Ground-state phase diagram of the hard-core lattice gas on the trellis lattice

The infinite trellis lattice has sites (0,0), (0,1), repeated with periods (2,0) and (1,2), with metric R² = x² + 3y². Each site has an occupation n = 0 or 1, and H = Σ V nᵢnⱼ − Σ μ nᵢ, counting each pair once, with couplings labelled by symmetry class. No two particles may form a pair of class 1.

class | R² | example | pairs per site
1 | 3 | (0,0) to (0,1) | 1/2
2 | 4 | (1,−1) to (0,0) | 1
2′ | 4 | (0,0) to (2,0) | 1
5 | 13 | (0,0) to (1,2) | 2

Bound the ground-state energy per site, E₀, for all real V₂, V₂′, V₅ and μ.

With spatial averages θ = ⟨n⟩ and P = ⟨nᵢnⱼ⟩, the energy per site is E = −μθ + V₂P₂ + V₂′P₂′ + 2V₅P₅. An inequality that holds in every state of a small cluster can be averaged over all the cluster's symmetry images. That makes it a linear constraint on these moments in any configuration, periodic or not. Below, a, b, c, … are the values on a cluster's sites, in order, and brackets give the classes of their pairs.

On the pair a (0,0), b (2,0) [in class 2′], L₁ = ⟨b(1−a)⟩ = θ − P₂′ ≥ 0.
On the triangle a (0,0), b (0,1), c (1,2) [ab excluded; bc in class 2; ac in 5], the integer N = a+b−c has ⟨N⟩ = θ and ⟨N²⟩ = 3θ − 2P₂ − 2P₅, so N(N−1) ≥ 0 gives L₂ = θ − P₂ − P₅ ≥ 0.
On (1,−1), (0,0), (2,0) [ab, ac in 2; bc in 2′], (b+c−a)(b+c−a−1) ≥ 0 gives L₃ = θ − 2P₂ + P₂′ ≥ 0.
On (1,−2), (0,0), (2,0) [bc in 2′; ab, ac in 5], (b+c−a)(b+c−a−1) ≥ 0 gives L₄ = θ + P₂′ − 2P₅ ≥ 0.
On the sites of L₂, (a+b+c−1)(a+b+c−2) ≥ 0 gives L₅ = 1 − 3θ + P₂ + P₅ ≥ 0.
On the sites of L₃, (a+b+c−1)(a+b+c−2) ≥ 0 gives L₆ = 1 − 3θ + 2P₂ + P₂′ ≥ 0.
On a (0,0), b (0,1), c (−1,2), d (1,2) [ab excluded; bc, bd in 2; cd in 2′; ac, ad in 5], N = a+b+c+d has ⟨N⟩ = 4θ and ⟨N²⟩ = 4θ + 4P₂ + 2P₂′ + 4P₅, so (N−1)(N−2) ≥ 0 gives L₇ = 1 − 4θ + 2P₂ + P₂′ + 2P₅ ≥ 0.
On a (0,0), b (2,0), c (0,1), d (2,1), e (1,2), f (1,3) [ac, bd, ef excluded; ce, de in 2; ab in 2′; ae, be, cf, df in 5], L₈ = ⟨(1−b)(1−d)(1−e)(1−f) + ab(1−f) + (1−a)(1−c)(1−e)(1−f) + f(1−a)(1−b)⟩ = 2 − 7θ + 2P₂ + P₂′ + 4P₅ ≥ 0.
On a (−1,−1), b (1,−1), c (−2,0), d (0,0), e (2,0), f (−2,1), g (0,1), k (2,1), l (−1,2), m (1,2), o (−1,3), p (1,3), add these lines, whose means follow the arrows:
  −(o + p) − 3(c + e + f + k + l + m) − 4(a + b) − 6(d + g) → −40θ
  4(ad + bd) + 3(fl + km) + 2(ac + be + gl + gm) → 22P₂
  2(ab + cd + de) + fg + gk − 2op → 6P₂′
  2(ag + bg + fo + kp) + cl + em + go + gp → 12P₅
  cg + eg − (lp + mo) → 0, in a further class 3, with R² = 7
Over 972 allowed states the least sum is −12, so L₉ = 6 − 20θ + 11P₂ + 3P₂′ + 6P₅ ≥ 0.
On a (−1,−1), b (3,−1), c (−2,0), d (0,0), e (2,0), f (4,0), g (−2,1), k (0,1), l (2,1), m (4,1), o (−1,2), p (1,2), r (3,2), s (−1,3), t (1,3), u (3,3), v (0,4), w (2,4), add:
  −(c + f + g + m) − 2(a + b + d + e + o + r + s + u + v + w) − 4t − 5(k + l) − 7p → −45θ
  4(kp + lp) + 2(ad + be + ko + lr + tv + tw) + ac + bf + go + mr + sv + uw → 26P₂
  2kl + cd + ef + op + pr + vw − de → 6P₂′
  ak + bl + dp + ep + gs + ks + kt + lt + lu + mu + pv + pw → 12P₅
  ab − or → 0, in a further class 6, with R² = 16
Over 34,992 allowed states the least sum is −14, so L₁₀ = 14 − 45θ + 26P₂ + 6P₂′ + 12P₅ ≥ 0.
On a cluster of 20 sites, optimized weights (not listed), checked on all 59,049 allowed states, give L₁₁ = 16 − 51θ + 29P₂ + 8P₂′ + 12P₅ ≥ 0.

These, with the obvious P₂ ≥ 0, P₂′ ≥ 0 and P₅ ≥ 0, enclose a polytope with 16 vertices. As E is linear, its least value at a vertex bounds E₀ from below.

vertex | k with Lₖ = 0 | θ | P₂ | P₂′ | P₅ | E
I | 1, 2, 4, 5, 6 | 1/2 | 0 | 1/2 | 1/2 | (V₂′ + 2V₅ − μ)/2
II | 1, 2, 3, 4 | 0 | 0 | 0 | 0 | 0
III | 1, 2, 3, 5, 8 | 1/2 | 1/2 | 1/2 | 0 | (V₂ + V₂′ − μ)/2
IV | 2, 3, 4, 5, 6, 7, 8 | 1/2 | 1/4 | 0 | 1/4 | (V₂ + 2V₅ − 2μ)/4
V | 3, 7, 8 | 1/3 | 1/6 | 0 | 0 | (V₂ − 2μ)/6
VI | 1, 5, 7, 8 | 1/3 | 0 | 1/3 | 0 | (V₂′ − μ)/3
VII | 4, 6, 7 | 1/3 | 0 | 0 | 1/6 | (V₅ − μ)/3
VIII | 7 | 1/4 | 0 | 0 | 0 | −μ/4
IX | 5, 7, 9 | 3/8 | 0 | 1/4 | 1/8 | (2V₂′ + 2V₅ − 3μ)/8
X | 6, 7, 9 | 3/8 | 0 | 1/8 | 3/16 | (V₂′ + 3V₅ − 3μ)/8
XI | 5, 6, 7, 9 | 4/9 | 1/9 | 1/9 | 2/9 | (V₂ + V₂′ + 4V₅ − 4μ)/9
XII | 5, 9, 10 | 2/5 | 0 | 4/15 | 1/5 | (4V₂′ + 6V₅ − 6μ)/15
XIII | 6, 9, 10, 11 | 2/5 | 0 | 1/5 | 7/30 | (3V₂′ + 7V₅ − 6μ)/15
XIV | 5, 6, 9, 11 | 7/16 | 1/16 | 3/16 | 1/4 | (V₂ + 3V₂′ + 8V₅ − 7μ)/16
XV | 5, 6, 10, 11 | 4/9 | 0 | 1/3 | 1/3 | (3V₂′ + 6V₅ − 4μ)/9
XVI | 5, 9, 10, 11 | 26/61 | 2/61 | 14/61 | 15/61 | (2V₂ + 14V₂′ + 30V₅ − 26μ)/61

Periodic structures realize these:
I: particles only where y ≡ 0 mod 2 (2-site cell).
II: the empty lattice.
III: particles only where x + y ≡ 0 mod 2 (4-site cell).
IV: particles only where 2x − y ≡ 0, 3 mod 8 (4-site cell).
V: particles only where 2x + 3y ≡ 0, 5 mod 6 (6-site cell).
VI: particles only where y ≡ 0 mod 3 (6-site cell).
VII: particles only where 2x − y ≡ 0, 1 mod 6 (6-site cell).
VIII: particles only at (0,0), (2,1), with periods (4,0), (2,4) (8-site cell).
IX: particles only where 4x + y ≡ 0, 2, 7, 9, 10, 15 mod 16 (16-site cell).
X: particles only where 2x − 7y ≡ 0, 1, 4, 17, 20, 21 mod 32 (16-site cell).
XI: particles only at (0,−3), (1,−2), (0,0), (4,0), (2,1), (−1,2), (1,3), (0,5), with periods (6,0), (3,6) (18-site cell).
XII: particles only where 10x + 3y ≡ 0, 1, 2, 6, 10, 11, 15, 16, 20, 21, 25, 29 mod 30 (30-site cell).
XIII: particles only where 12x + y ≡ 0, 2, 5, 9, 10, 15, 16, 20, 23, 25, 26, 29 mod 30 (30-site cell).
XIV: particles only at (0,−3), (2,−3), (3,−2), (−2,0), (0,0), (2,0), (4,1), (−1,2), (1,2), (3,3), (5,3), (0,4), (2,5), (1,7), with periods (8,0), (4,8) (32-site cell).

No structure was found for XV or XVI, so the bounds do not meet everywhere. At μ = 238, V₂ = 134, V₂′ = 34, V₅ = 31, for example, XVI and XIII give −74 ≤ E₀ ≤ −1109/15, a gap of 0.090% of the range of the realized vertices' energies, −1109/15 to 0. A realized vertex is a ground state wherever no adjacent vertex (in brackets) is lower, for example:
XII: 3μ ≥ 2V₂′ + 18V₅ (IX), V₅ ≥ V₂′ (XIII), 3V₂′ + 12V₅ ≥ 2μ (XV), 15V₂ + 42V₅ ≥ 17V₂′ + 12μ (XVI).
XIII: 3μ ≥ 9V₂′ + 11V₅ (X), V₂′ ≥ V₅ (XII), 15V₂ + 8V₅ ≥ 3V₂′ + 9μ (XIV), 6V₂′ + 9V₅ ≥ 2μ (XV), 30V₂ + 27V₂′ + 23V₅ ≥ 24μ (XVI).
XIV: 7V₂ ≥ 11V₂′ + 8V₅ + μ (XI), 3V₂′ + 9μ ≥ 15V₂ + 8V₅ (XIII), 21V₂′ + 24V₅ ≥ 9V₂ + μ (XV), 41V₂′ + 11μ ≥ 29V₂ + 8V₅ (XVI).

The last table starts from the box in which each moment has its own range, and admits the Lₖ by cluster size. It counts the region's vertices and those that a structure realizes. The searches whose results were kept took 4 s.

inequalities | vertices | realized | relative volume
none | 16 | 1 | 309
up to 2 sites | 12 | 1 | 154
up to 3 sites | 8 | 6 | 1.09
up to 4 sites | 10 | 8 | 1.03
up to 6 sites | 9 | 8 | 1.0003
up to 12 sites | 12 | 11 | 1.00002
up to 18 sites | 15 | 13 | 1.000002
up to 20 sites | 16 | 14 | 1.000000